Moment hierarchy for a compass–Heisenberg-type model on a six-coordinated cubic net, K = (−1, −1), J = 0.1

Spins 1/2 with Pauli matrices σ = (X, Y, Z) sit on an infinite six-coordinated cubic net. Its 3D cell has eight sites (A1 to A8), and A4(0,−2,0) is A4 shifted by (0,−2,0) cells. Each cell's 24 bonds form two symmetry classes:
class 1, K₁ = −1: x-bonds A1–A4(0,−2,0), A1–A4(0,−2,−1), A1–A4(−1,−2,−1), A2–A3, A2–A3(−1,0,−1), A2–A3(0,−1,−1), A5–A8(0,0,1), A5–A8(−1,0,1), A5–A8(0,−1,1), A6–A7(−2,0,0), A6–A7(−2,0,−1), A6–A7(−2,−1,−1) (making sheets)
class 2, K₂ = −1: y-bonds A1–A2, A1–A5, A1–A6, A2–A5, A2–A6, A5–A6; z-bonds A3–A4, A3–A7, A3–A8, A4–A7, A4–A8, A7–A8 (making tetrahedra)
H = Σ K σᵞᵢσᵞⱼ + J Σ σᵢ·σⱼ counts each bond once, with J = 0.1. Here γ is the bond's own axis. Bound the ground-state energy per site, e.

Bounds and proved ranges are rounded outwards (lower ends down, upper ends up). Gaps and percentages come from the printed numbers.

Let k₁, k₂ be the means of ⟨σᵞσᵞ⟩ over each class and c₁, c₂ those of ⟨σ·σ⟩ over each class. Then e = −1.5 k₁ − 1.5 k₂ + 0.15 c₁ + 0.15 c₂. A symmetry that permutes the bonds' axes permutes X, Y and Z with them, by a rotation that includes time reversal if the permutation is odd. One bond is diagonal in Bell states, with levels 0.7, 1.1, −0.9, −0.9. Term by term, e ≥ −3 × 0.9 = −2.7000.

Any state bounds e from above. These repeat a unit along the given cell vectors, perhaps with commuting or disjoint gates on top, so that interval arithmetic can evaluate them on the infinite lattice.
optimized unit | repeated by | e ≤
eight unentangled spins | (1,0,0) (0,1,0) (0,0,1) | −1.4 + 10⁻⁶
eight spins with 24 commuting gates exp(−iθSᶻSᶻ), one a bond, in local axes | (1,0,0) (0,1,0) (0,0,1) | −1.5533
one 16-site cluster | (1,0,0) (1,−1,1) (0,1,1) | −1.5557
one 16-site and one 8-site cluster joined by six 4-site gates | (1,0,0) (1,−1,1) (0,1,2) | −1.5558

The matrix ⟨P†Q⟩ over any list of operators is positive semidefinite in every state. A ground state averaged over symmetries keeps its energy, so entries can be equated under translations and 48 point operations, and many vanish or coincide by spin symmetries and time reversal. Optimizing over the remaining entries, or moments, is a semidefinite program, whose dual certificate is verified in interval arithmetic. The list is centred on A1, with 1 included, and reach is the sum of an operator's sites' distances from the centre, in bonds. For example, with A1, A4(0,−2,0), A2, A4(0,−2,−1) as sites 0 to 3, the matrix's real part includes
P \ Q | X₀ | X₁ | X₂ | iZ₀Y₂ | iZ₀Y₃
X₀ | 1 | k₁ | ⟨X₀X₂⟩ | k₂ | ⟨Y₀Y₃⟩
X₁ | k₁ | 1 | ⟨X₁X₂⟩ | 0 | 0
X₂ | ⟨X₀X₂⟩ | ⟨X₁X₂⟩ | 1 | −⟨Z₀Z₂⟩ | 0
iZ₀Y₂ | k₂ | 0 | −⟨Z₀Z₂⟩ | 1 | ⟨Y₂Y₃⟩
iZ₀Y₃ | ⟨Y₀Y₃⟩ | 0 | 0 | ⟨Y₂Y₃⟩ | 1

rung | operators added (how many) | moments | e ≥ | relative gap to −1.5558 | uncertified k₁, k₂, c₁, c₂ | seconds
1 | X, Y, Z to reach 1 (21); H's own bond strings to reach 1 (18) | 14 | −1.8096 | 16% | 0.64, 0.68, 0.57, 0.55 | <0.1
2 | X, Y, Z to reach 2 (93); H's own bond strings to reach 2 (27) | 142 | −1.8096 | 16% | 0.64, 0.68, 0.57, 0.55 | <0.1
3 | other Pauli strings on bonds to reach 2 (54) | 160 | −1.6604 | 6.7% | 0.64, 0.57, 0.56, 0.44 | 0.1
4 | products of spins two steps apart to reach 2 (324) | 1308 | −1.6564 | 6.5% | 0.64, 0.56, 0.61, 0.44 | 2
5 | three-spin products to reach 2 (405) | 1308 | −1.6429 | 5.6% | 0.63, 0.56, 0.59, 0.42 | 2
6 | other Pauli strings on bonds to reach 4 (252) | 3741 | −1.6196 | 4.1% | 0.66, 0.52, 0.62, 0.38 | 20
Three-spin products live on connected triples.

Starting from rung 5's −1.6429, each group of operators is either dropped or extended by one shell, and the extensions' gains were used to choose rung 6:
operators | e ≥ if dropped | next reach (how many) | moments | e ≥ if extended
X, Y, Z | −1.6429 | not run | – | –
H's own bond strings | −1.6429 | 3 (99) | 2545 | −1.6377
other Pauli strings on bonds | −1.6429 | 3 (198) | 2940 | −1.6209
products of spins two steps apart | −1.6488 | 3 (486) | 2505 | −1.6425
three-spin products | −1.6564 | not run | – | –
Dropping three-spin products costs most, 0.0135 or 15% of that rung's gap. Of the extensions that were run, that of other Pauli strings on bonds gains most, 0.022 or 25% of that rung's gap. Adding other Pauli strings on bonds gained 0.1492 at first, but none of that is lost by dropping them now.

Rung 6 raises the −2.7000 found by hand to −1.6196, with a separate certificate that isn't printed. So −1.6196 ≤ e ≤ −1.5558, which is 0.1558 to 0.2196 below the unentangled state's −1.4. Minimizing and maximizing a mean under rung 5 and e ≤ −1.5558 bounds it too.
symmetry-averaged mean | rung 6, uncertified | best trial state | proved range
k₁ | 0.656 | 0.824 | 0.248 to 0.933
k₂ | 0.524 | 0.301 | 0.188 to 0.891
c₁ | 0.618 | 0.823 | not run
c₂ | 0.385 | 0.061 | −0.105 to 0.963

At other values of J, rung 5 and a state with commuting gates, its repeating unit and angles chosen afresh for each row, give these bounds, beside the rung's uncertified means:
J | e ≥ | e ≤ | relative gap | k₁ | k₂ | c₁ | c₂
−0.5 | −3.1270 | −3.1070 | 0.64% | 0.90 | 0.22 | 0.93 | 1.00
−0.3 | −2.5561 | −2.5291 | 1.1% | 0.85 | 0.29 | 0.88 | 0.99
−0.1 | −2.0217 | −1.9624 | 3.0% | 0.69 | 0.50 | 0.72 | 0.90
0.3 | −1.3747 | −1.2953 | 6.1% | 0.59 | 0.55 | 0.36 | 0.39
0.5 | −1.2619 | −1.0682 | 18% | 0.08 | 0.64 | −0.75 | 0.51
0.9 | −1.9584 | −1.7867 | 9.6% | −0.24 | −0.15 | −1.35 | −0.53